Two-electron density-matrix bounds for ZnF, (9e, 8o)

The bond length is set to 1.78 Å. H is the Coulomb Hamiltonian of 9 electrons in the 8 natural orbitals of a ²A₁ CASSCF/cc-pVTZ solution, with 15 inner orbitals (8 a₁, 1 a₂, 3 b₁, 3 b₂) kept full. This finite model is defined by its integrals in double precision, and its lower bounds say nothing about the continuum.

Orbitals (C2v labels; main atomic weights; outer means beyond the valence shells):
1 (a₁): F 2sσ
2 (b₁), 3 (b₂): F 2pπ
4 (a₁): σ on F; F 2p 84%, Zn 4s 9%
5 (a₁): σ on Zn; Zn 4s 77%, Zn 4p 16%
6 (a₁): partly outer F pσ
7 (b₁), 8 (b₂): outer F pπ

The determinant Φ with occupations |22221000⟩ and unpaired spins up lies at −1877.3264 hartree. E is H's lowest doublet eigenvalue, in millihartree (mEh) from there, and −E will be called the correlation energy. How closely does each positivity condition bound E, and what does it forbid?

Energy bounds are rounded outwards (lower ones down, upper ones up). The gaps and percentages that follow come from the printed numbers, and are rounded down where marked ≥.

⟨H⟩ is linear in the one- and two-electron density matrices (the moments), so its minimum under conditions that every state obeys is a lower bound, here certified in interval arithmetic. The minimizing moments are called the optimum. With annihilators a, occupations n = a†a and their total N, ⟨B†B⟩ ≥ 0 for any linear combination B of monomials aa (D), a†a† (Q) or a†a (G). For aaa (T1) or a†aa (T2), the three-electron terms cancel in ⟨B†B + BB†⟩ ≥ 0. With S_z = S = 1/2, the sum rules are ⟨X(N↑ − 5)⟩ = ⟨X(N↓ − 4)⟩ = ⟨XS₊⟩ = 0 for X = 1 or a†a. They fix 10 ↑↑, 20 ↑↓ and 6 ↓↓ electron pairs, and 3, 12 and 6 hole pairs. The 876 distinct moments fill blocks of these sizes.
operators | A₁ | A₂ | B₁ | B₂
D, Q, ΔS_z = 0 | 24 | 8 | 16 | 16
D, Q, ΔS_z = ±1 | 8 | 4 | 8 | 8
G, ΔS_z = 0 | 48 | 16 | 32 | 32
G, ΔS_z = ±1 | 24 | 8 | 16 | 16
T1, ΔS_z = ±1/2 | 64 | 48 | 56 | 56
T1, ΔS_z = ±3/2 | 12 | 16 | 14 | 14
T2, ΔS_z = ±1/2 | 224 | 144 | 184 | 184
T2, ΔS_z = ±3/2 | 64 | 48 | 56 | 56

H couples Φ by V = 295 mEh to a function with occupations |21121011⟩ that lies Δ = 3033 above it, so those two alone reach about Δ/2 − √(V² + Δ²/4) = −28. Full CI (616 ²A₁ functions) gives a state Ψ with the leading weights |22221000⟩ 0.971, |21121011⟩ 0.0055, |21211110⟩ 0.0052, |22111101⟩ 0.0052, |22201200⟩ 0.0034, |20221020⟩ 0.0031 and occupations 2.000, 1.981, 1.981, 1.979, 1.001, 0.020, 0.019, 0.019. Ψ proves E ≤ −106.4414 and is numerically exact, so a lower bound's gap to that is its own slack. Among cheaper upper bounds, CISD (79 functions) gives −102.7, CISDT (258 functions) gives −103.0 and CISDTQ (478 functions) gives −106.397, with excitations counted by orbital occupations.

In the ladder, Pauli caps each spin orbital at one electron. An eigenvalue is the least value of a condition's mean square over B with coefficients of norm 1, and the last column has those below −10⁻⁵ of the next two conditions, at each optimum.
conditions | E ≥ | gap | gap over −E | seconds | eigenvalues
D | −7661 | 7554.5586 | 7097% | 0.8 | Q −2.5, G −9.4
D+Pauli | −4476 | 4369.5586 | 4105% | 0.3 | Q −1.0, G −4.5
DQ | −649 | 542.5586 | 510% | 0.3 | G −0.84, T1 −0.18
DG | −117.35 | 10.9086 | 10% | 1.2 | Q −0.017, T1 −0.015
DQG | −108.87 | 2.4286 | 2.3% | 1 | T1 −0.00050, T2 −0.00059
DQG+T1 | −108.279 | 1.8376 | 1.7% | 1.8 | T2 −0.00035
DQG+T2 | −106.6364 | 0.1950 | 0.18% | 9.1 | –
DQG+T1+T2 | −106.6363 | 0.1949 | 0.18% | 10 | –

D alone lets orbital 1 [F 2sσ] hold 4.31 electrons, and Pauli closes 42% of the D gap.

The D+Pauli optimum violates Q, for example on orbitals 1 [F 2sσ] and 5 [σ on Zn]. For B = a†₁↓a†₅↑, B†B = (1−n₁↓)(1−n₅↑) = 1 − n₁↓ − n₅↑ + n₁↓n₅↑ has the rounded mean 0.000 in Ψ, but −0.961 in that optimum. In all, Q closes 88% of the D+Pauli gap. Imposing this inequality alone gives E ≥ −4431, or 1.2% of the gain from Q. All of Q on these 2 orbitals gives E ≥ −4039, or 11% of that gain.

The DQ optimum violates G, for example on orbitals 2, 3 [F 2pπ] and 7, 8 [outer F pπ]. Take B₁ = a†₇↑a₂↑, B₂ = a†₈↑a₃↑ and B₃ = a†₂↓a₇↓.
rounded mean of | Ψ | DQ
B₁†B₁ = n₂↑(1−n₇↑) = n₂↑ − n₂↑n₇↑ | 0.990 | 0.925
B₂†B₂ = n₃↑(1−n₈↑) = n₃↑ − n₃↑n₈↑ | 0.990 | 0.925
B₃†B₃ = (1−n₂↓)n₇↓ = n₇↓ − n₂↓n₇↓ | 0.009 | 0.061
B₁†B₂ = a†₂↑a₇↑a†₈↑a₃↑ = −a†₂↑a†₈↑a₇↑a₃↑ | 0.008 | 0.000
B₁†B₃ = a†₂↑a₇↑a†₂↓a₇↓ = a†₂↑a†₂↓a₇↓a₇↑ | −0.057 | −0.243
B₂†B₃ = a†₃↑a₈↑a†₂↓a₇↓ = a†₂↓a†₃↑a₈↑a₇↓ | −0.042 | −0.240
For B = B₁ + B₂ + 3B₃, the last column gives ⟨B†B⟩ = 0.925 + 0.925 + 9×0.061 + 2×0.000 − 6×0.243 − 6×0.240 = −0.499, against 1.483 in Ψ. In all, G closes 99.6% of the DQ gap. Imposing this 3×3 block alone gives E ≥ −638, or 2.0% of the gain from G. All of G on these 4 orbitals gives E ≥ −522, or 24% of that gain.

The DG optimum violates Q, for example on orbitals 2 [F 2pπ] and 7 [outer F pπ]. Take B₁ = a†₇↑a†₇↓ and B₂ = a†₂↑a†₂↓.
rounded mean of | Ψ | DG
B₁†B₁ = (1−n₇↑)(1−n₇↓) = 1 − n₇↑ − n₇↓ + n₇↑n₇↓ | 0.9848 | 0.9849
B₂†B₂ = (1−n₂↑)(1−n₂↓) = 1 − n₂↑ − n₂↓ + n₂↑n₂↓ | 0.0035 | 0.0020
B₁†B₂ = a₇↓a₇↑a†₂↑a†₂↓ = a†₂↑a†₂↓a₇↓a₇↑ | −0.0568 | −0.0651
In the last column the cross term's size exceeds the Cauchy–Schwarz limit √(0.9849×0.0020) = 0.0444. For B = B₁ + 11B₂, ⟨B†B⟩ = 0.9849 + 121×0.0020 − 22×0.0651 = −0.2053, against 0.1587 in Ψ. In all, Q closes 78% of the DG gap. Imposing this 2×2 block alone gives E ≥ −117.14, or 2.5% of the gain from Q. All of Q on these 2 orbitals gives E ≥ −117.14, or 2.5% of that gain.

The DQG optimum violates T1, for example on orbitals 2 [F 2pπ] and 7 [outer F pπ]. For B = a₇↓a₂↓a₂↑ (braces are anticommutators), {B†, B} = n₂↑n₂↓n₇↓ + (1−n₂↑)(1−n₂↓)(1−n₇↓) = 1 − n₂↑ − n₂↓ − n₇↓ + n₂↑n₂↓ + n₂↑n₇↓ + n₂↓n₇↓ has the mean 0.0003 in Ψ, but −0.0002 in that optimum. In all, T1 closes 24% of the DQG gap. Imposing this inequality alone gains next to nothing. All of T1 on these 2 orbitals gains next to nothing.

The DQG optimum violates T2, for example on orbitals 2 [F 2pπ], 6 [partly outer F pσ] and 7 [outer F pπ]. Take B₁ = a†₇↑a₆↓a₂↓ and B₂ = a†₆↑a₇↓a₂↓.
rounded mean of | Ψ | DQG
{B₁†, B₁} = n₂↓n₆↓(1−n₇↑) + (1−n₂↓)(1−n₆↓)n₇↑ = n₇↑ + n₂↓n₆↓ − n₂↓n₇↑ − n₆↓n₇↑ | 0.00979 | 0.01027
{B₂†, B₂} = n₂↓(1−n₆↑)n₇↓ + (1−n₂↓)n₆↑(1−n₇↓) | 0.00032 | −0.00001
{B₁†, B₂} = −[n₂↓ + (1−n₂↓)]a†₆↑a†₆↓a₇↓a₇↑ = −a†₆↑a†₆↓a₇↓a₇↑ | −0.00100 | −0.00094
The last column's −0.00001 for B₂ is already impossible, and the cross term makes it worse. For B = B₁ + 7B₂, ⟨B†B + BB†⟩ = 0.01027 − 49×0.00001 − 14×0.00094 = −0.00338, against 0.01147 in Ψ. In all, T2 closes 92% of the DQG gap. Imposing this 2×2 block alone gains next to nothing. All of T2 on these 3 orbitals gains next to nothing.

The DQG+T1 optimum violates T2, for example on orbitals 1 [F 2sσ], 2 [F 2pπ], 6 [partly outer F pσ] and 7 [outer F pπ]. Take B₁ = a†₂↓a₇↑a₁↑ and B₂ = a†₁↓a₆↑a₁↑.
rounded mean of | Ψ | DQG+T1
{B₁†, B₁} = n₁↑(1−n₂↓)n₇↑ + (1−n₁↑)n₂↓(1−n₇↑) = n₂↓ − n₁↑n₂↓ + n₁↑n₇↑ − n₂↓n₇↑ | 0.00371 | 0.00377
{B₂†, B₂} = n₁↑(1−n₁↓)n₆↑ + (1−n₁↑)n₁↓(1−n₆↑) | 0.00005 | −0.00001
{B₁†, B₂} = −[n₁↑ + (1−n₁↑)]a†₁↓a†₇↑a₆↑a₂↓ = −a†₁↓a†₇↑a₆↑a₂↓ | 0.00025 | 0.00038
The last column's −0.00001 for B₂ is already impossible, and the cross term makes it worse. For B = B₁ − 6B₂, ⟨B†B + BB†⟩ = 0.00377 − 36×0.00001 − 12×0.00038 = −0.00115, against 0.00251 in Ψ. In all, T2 closes 89% of the DQG+T1 gap. Imposing this 2×2 block alone gives E ≥ −108.277, or 0.1% of the gain from T2. All of T2 on these 4 orbitals gives E ≥ −108.236, or 2.6% of that gain.

The optima's moments, here and above, are uncertified. In this selection, n with no arrow counts both spins, and S is an orbital's spin.
rounded mean of | Ψ | DQG+T1+T2 | DQG+T1 | DQG | DQ
n₁ | 2.000 | 2.000 | 1.999 | 1.999 | 1.977
n₂, n₃ | 1.981 | 1.981 | 1.980 | 1.980 | 1.812
n₄ | 1.979 | 1.979 | 1.978 | 1.978 | 1.845
n₅ | 1.001 | 1.001 | 1.001 | 1.002 | 1.139
n₆ | 0.020 | 0.020 | 0.021 | 0.021 | 0.141
n₇, n₈ | 0.019 | 0.019 | 0.019 | 0.020 | 0.136
a†₆↑a†₆↓a₄↓a₄↑ | −0.059 | −0.059 | −0.061 | −0.061 | −0.211
a†₇↑a†₇↓a₂↓a₂↑ | −0.057 | −0.057 | −0.058 | −0.058 | −0.243
a†₆↑a†₆↓a₂↓a₂↑ | −0.009 | −0.009 | −0.008 | −0.007 | 0.000
S₂·S₇ | −0.008 | −0.008 | −0.008 | −0.008 | 0.001
S₄·S₆ | −0.007 | −0.007 | −0.007 | −0.007 | 0.002

So −106.6363 ≤ E ≤ −106.4414. CISD provably holds at least 102.7/108.87 ≥ 94.3% of the correlation energy by DQG, and 102.7/106.6363 ≥ 96.3% by DQG+T1+T2.